Four spin-polarized electrons on Haldane's sphere at 2l = 8 with V₁ repulsion

N = 4 spin-polarized electrons share the 9 orbitals of one Landau level on a sphere, a finite shell with l = 4. That is one flux quantum below the value 2l = 2 N + 1 of the anti-Pfaffian ν = 1/2 state. With n_m the number of pairs of angular momentum 2l − m (m odd), and Haldane's pseudopotentials V_m as coefficients,
H = n₁.
Bound the ground-state energy E.

After allowing for any numerical error, bounds are rounded outwards (lower ones down, upper ones up). Gaps come from the printed numbers.

The 4 numbers n_m ≥ 0 sum to 6. Spread evenly over the pair states they give 2.500, the mean energy of all 126 states. The occupations 100001110 of the L_z orbitals give E ≤ 1.373. An unrestricted determinant (60 ms) gives E ≤ 1.198. The best vector in 12 occupation states (10 ms) gives E ≤ 0.717. Gaps to the best upper bound are given as shares of the 1.783 gained below that mean.

Minimizing ⟨H⟩ over mean n_m, under conditions that every state obeys, bounds E from below. The rank-k density multipole has the square G_k = 4 + 2 Σ R_k(m) n_m ≥ 0, where the 6j symbol in R_k(m) = 9(−1)^m{4 4 8−m; 4 4 k} makes it a polynomial in x = (8 − m)(9 − m)/40 − 1: R₁ = x, R₂ = (120 x² + 3 x − 40)/77.
The G_k with k ≤ 1 leave the bound at the trivial 0. So does the full linear program, which leaves a gap of 40%.

For cubic O, O†O + OO† has no three-body part, so it constrains the n_m too. Its positivity for O = a†a†a† (T1: 7 blocks up to 2×2, 20 ms) gives 0.503 (gap 12%). Adding O = a†a†a (T2: 11 blocks up to 4×4, 40 ms) gives 0.619 (gap 5.5%). In all, 0.619 ≤ E ≤ 0.717, with the lower bound from the run with T2, whose own certificate isn't printed.

The mean n_m at each optimum, and the structure factor from all the unrounded n_m (uncertified):
m | x | spread evenly | linear program | + T1, T2 | best trial
1 | 0.40 | 2.50 | 0 | 0.62 | 0.72
3 | −0.25 | 1.83 | 4.89 | 3.78 | 3.68
5 | −0.70 | 1.17 | 1.11 | 1.36 | 1.24
7 | −0.95 | 0.50 | 0 | 0.24 | 0.37
G_k/4 for k = 1, …, 8, linear program: 0, 0.06, 1.92, 1.45, 0.45, 0.06, 0.27, 0.79.
+ T1, T2: 0.06, 0.36, 1.53, 1.17, 0.57, 0.29, 0.36, 0.68.
Best trial: 0.08, 0.41, 1.43, 1.19, 0.54, 0.29, 0.42, 0.64.

With the same H and other fluxes:
2l | E ≥ | E ≤
6 | 1.571 | 1.572
7 | 1.175 | 1.182
8 | 0.619 | 0.717
9 | 0.000 | 0.001
The cusp E(7) + E(9) − 2E(8) lies between −0.259 and −0.055, so it is negative.